Certified bond orders and charges of indole in the Hubbard model

The molecule is C₈H₇N, with the SMILES c1ccc2[nH]ccc2c1. Its nine heavy atoms, numbered in that order, have one π orbital each, and the 10 bonds are 1–2–…–9, 1–9 and 4–8. The Hamiltonian is H = −t Σ hᵢⱼ + Σ εᵢnᵢ + U Σ nᵢ↑nᵢ↓, where hᵢⱼ = Σσ (c†ᵢσ cⱼσ + h.c.) hops along a bond. Here t = 1 and U = 1, so energies are in units of t. The site energy εᵢ is −2 on nitrogen 5, and 0 elsewhere.

Consider the lowest state of this finite lattice model with 10 π electrons and total spin S = Sᶻ = 0, or the equal mixture if there are several. We bound its expectation values of 12 local operators X, such as h₆₇, n₅, n₆↑n₆↓ and S₆·S₇. A bond's order is ⟨hᵢⱼ⟩/2.

Bounds are rounded outwards (lower ones down, upper ones up). Ratios and percentages come from the printed numbers.

The Hückel levels are −2.939, −1.890, −1.342, −0.864, −0.600, 0.847, 1.147, 1.483 and 2.157, so 10 free electrons close a shell below a gap of 1.447. Atom by atom, the frontier orbitals are (0.04, −0.38, −0.27, 0.21, 0.20, −0.50, −0.50, 0.20, 0.40) at −0.600 and (0.14, 0.37, −0.45, 0.01, 0.17, −0.48, 0.24, 0.28, −0.49) at 0.847. A Lanczos vector of spin 0 over 15,876 determinants shows that the lowest singlet has ⟨H⟩ ≤ −12.5120, against −12.3791 for the best determinant found, a correlation energy of 0.1329. So that singlet's ⟨X⟩ lies between the least and greatest values over all moments that obey its ceiling on ⟨H⟩, make ⟨A†B⟩ a positive semidefinite matrix, and have ⟨A†Z⟩ = 0 for Z = Σnᵢ − 10 and the total Sᶻ and S⁺. They are also invariant under spin rotations. A and B run over 1, cᵢσ, nᵢ, nᵢ↑nᵢ↓, cᵢ↑cᵢ↓ and the spins Sᵢ and the families below, together with adjoints, spin-rotated images and i ↔ j.

level | added | moments | ⟨H⟩ ≥ | room under the ceiling | room/correlation energy | seconds for all X
1 | nᵢ↓cᵢ↑ on the 9 atoms | 378 | −12.5905 | 0.0785 | 59% | 2.7
2 | Sᶻᵢcⱼ↑ + S⁻ᵢcⱼ↓ on the 10 bonds | 825 | −12.5475 | 0.0355 | 27% | 12
3 | nᵢcⱼ↑ on the 10 bonds; c†ᵢσ cⱼσ′ and cᵢσ cⱼσ′ on the 10 bonds | 1974 | −12.5395 | 0.0275 | 21% | 120
4 | stationarity conditions, ⟨[H, A†B]⟩ = 0, true of any eigenstate, for A and B of the form cᵢ↑ or nᵢ↓cᵢ↑ | 2062 | −12.5390 | 0.0270 | 20% | 140

Each end of each interval on ⟨X⟩ has its own verified certificate.

X | free electrons | level 1 | level 2 | level 3 | level 4 | trial state
h₁₂ | 1.260 | [0.91, 1.52] | [1.02, 1.43] | [1.051, 1.406] | [1.167, 1.293] | 1.234
h₁₉ | 1.409 | [1.07, 1.64] | [1.19, 1.57] | [1.219, 1.542] | [1.322, 1.445] | 1.397
h₂₃ | 1.388 | [1.05, 1.62] | [1.17, 1.55] | [1.200, 1.526] | [1.305, 1.427] | 1.381
h₄₅ | 0.760 | [0.52, 1.10] | [0.62, 1.01] | [0.647, 0.986] | [0.778, 0.857] | 0.818
h₆₇ | 1.623 | [1.27, 1.76] | [1.39, 1.71] | [1.421, 1.693] | [1.506, 1.607] | 1.577
h₆₇ − h₄₅ | 0.863 | [0.33, 1.12] | [0.48, 1.01] | [0.518, 0.975] | [0.673, 0.809] | 0.759
n₅ | 1.752 | [1.53, 1.85] | [1.59, 1.81] | [1.611, 1.792] | [1.685, 1.724] | 1.708
n₆ | 0.958 | [0.77, 1.23] | [0.84, 1.15] | [0.861, 1.130] | [0.969, 1.023] | 0.996
n₅↑n₅↓ | 0.768 | [0.56, 0.85] | [0.622, 0.810] | [0.636, 0.801] | [0.699, 0.742] | 0.724
n₆↑n₆↓ | 0.230 | [0.07, 0.34] | [0.123, 0.296] | [0.133, 0.286] | [0.182, 0.233] | 0.210
S₄·S₅ | −0.054 | [−0.38, 0.38] | [−0.128, −0.023] | [−0.116, −0.029] | [−0.099, −0.042] | −0.068
S₆·S₇ | −0.247 | [−0.55, 0.55] | [−0.374, −0.213] | [−0.362, −0.223] | [−0.315, −0.263] | −0.291

Level 1 proves that bond 6–7 has a higher order than 4–5. Level 4 proves that the interaction lowers ⟨S₆·S₇⟩. No level proves that the interaction lowers ⟨n₆↑n₆↓⟩, as in the trial state. Subtracting level 4's intervals of h₆₇ and h₄₅ would give [0.649, 0.829], 1.32 times as wide as bounding the difference itself. Stationarity narrows the intervals by 34% for S₄·S₅ up to 80% for n₆.

A worse trial state raises the ceiling. At level 3 the interval for h₄₅ then grows like this:

ceiling raised by | room | interval | width/√room
0 | 0.0275 | [0.647, 0.986] | 2.0
0.03 | 0.0575 | [0.569, 1.058] | 2.0
0.08 | 0.1075 | [0.474, 1.143] | 2.0
0.4 | 0.4275 | [0.111, 1.436] | 2.0

From the first row to the third, the width goes as the room to the power 0.50, near the ½ expected if the least energy at fixed ⟨X⟩ is quadratic in ⟨X⟩.